Frustrating spins 1/2 on a 9-site fragment of the face-centred cubic lattice

All 9 sites have spin s = 1/2. H = Σ J Sᵢ·Sⱼ over 20 bonds:
J = 1 on 1–3, 1–6, 2–3, 2–8, 3–5, 3–7, 3–9, 4–6, 4–8, 6–9, 8–9
J = x on 1–2, 1–4, 2–4, 3–6, 3–8, 5–7, 5–9, 6–8, 7–9
As x rises from 0, bound the first point x* at which the ground state's total spin changes.

Bounds are rounded outwards (lower ones down, upper ones up), and the intercepts and slopes of the states' lines are rounded up. Percentages come from the printed bounds.

Write H = A + xB. For x ≤ 0, Lieb–Mattis applies to the sublattices {1,2,4,5,7,9} and {3,6,8}, of spins 6×1/2 = 3 and 3×1/2 = 3/2, so S = 3/2. Let E be the lowest energy with S = 3/2, and F that of the other 4 sectors. Certified diagonalization (<0.1 s) gives, at x = 0:
S | multiplets | energy ≥ | slope ⟨B⟩ ≤
1/2 | 42 | −3.636 | 0.531
3/2 | 48 | −4.105 | 1.884
5/2 | 27 | −2.668 | 1.794
7/2 | 8 | −0.442 | 1.828
9/2 | 1 | 2.749 | 2.251

Split B into solvable pieces, with S(…) summing spins:
  0.5 S(1,2,4)² ≥ 0.5×(1/2)×(3/2) = 0.375
  0.5 S(3,6,8)² ≥ 0.5×(1/2)×(3/2) = 0.375
  0.5 S(5,7,9)² ≥ 0.5×(1/2)×(3/2) = 0.375
Subtract the squares' s(s+1) terms, 4.5×0.75 = 3.375. So B ≥ 0.375 + 0.375 + 0.375 − 3.375 = −2.25. By Weyl, F ≥ −3.636 − 2.25x while E's state at x = 0 gives E ≤ −4.104 + 1.884x, so x* ≥ 0.468/4.134 ≥ 0.113.

E and F are concave, so they lie above their chords and below their states' lines ⟨A⟩ + x⟨B⟩. The spin holds while one of E's lines is under F's chords, and has changed once one of F's lines is under E's chords. A coarse scan first finds the spin changed at x = 0.5, so start there.
x = 0.5: E ≥ −3.307 with line −3.828 + 1.045x, and F ≥ −3.446 (S = 1/2) with line −3.517 + 0.143x.
  −4.104 + 1.884x minus F's chord is −0.468 at 0 and 0.284 at 0.5, so x* ≥ 0.5×0.468/0.752 ≥ 0.311.
  −3.517 + 0.143x minus E's chord is 0.588 at 0 and −0.1385 at 0.5, so x* ≤ 0.5×0.588/0.7265 ≤ 0.405.
x = 0.35: E ≥ −3.501 with line −4.022 + 1.49x, and F ≥ −3.482 (S = 1/2) with line −3.592 + 0.319x.
  [0, 0.35] is safe: at worst, at 0.35, −3.500 < −3.482.
  −4.022 + 1.49x minus F's chord is −0.0185 at 0.35 and 0.169 at 0.5, so x* ≥ 0.35 + 0.15×0.0185/0.1875 ≥ 0.3648.
  −3.592 + 0.319x minus E's chord is 0.02065 at 0.35 and −0.1255 at 0.5, so x* ≤ 0.35 + 0.15×0.02065/0.14615 ≤ 0.3712.
x = 0.375: E ≥ −3.4644 with line −4.0027 + 1.4359x, and F ≥ −3.4737 (S = 1/2) with line −3.584 + 0.2944x.
  −4.0027 + 1.4359x minus F's chord is −0.018135 at 0.35 and 0.0094625 at 0.375, so x* ≥ 0.35 + 0.025×0.018135/0.0275975 ≥ 0.3664.
  −3.584 + 0.2944x minus E's chord is 0.02004 at 0.35 and −0.0092 at 0.375, so x* ≤ 0.35 + 0.025×0.02004/0.02924 ≤ 0.3672.

So 0.3664 ≤ x* ≤ 0.3672. The width is 0.22% of the lower end, and Weyl's bound reached 31% of that end. To first order in x, S = 1/2 would cross at (−3.636 + 4.105)/(1.884 − 0.531) ≈ 0.347. Classical spins start to cant near 0.333. Further diagonalization finds a ground state with S = 1/2 at x = 0.368, 0.5, 1, 1.5, 2, 3, 5 and 10.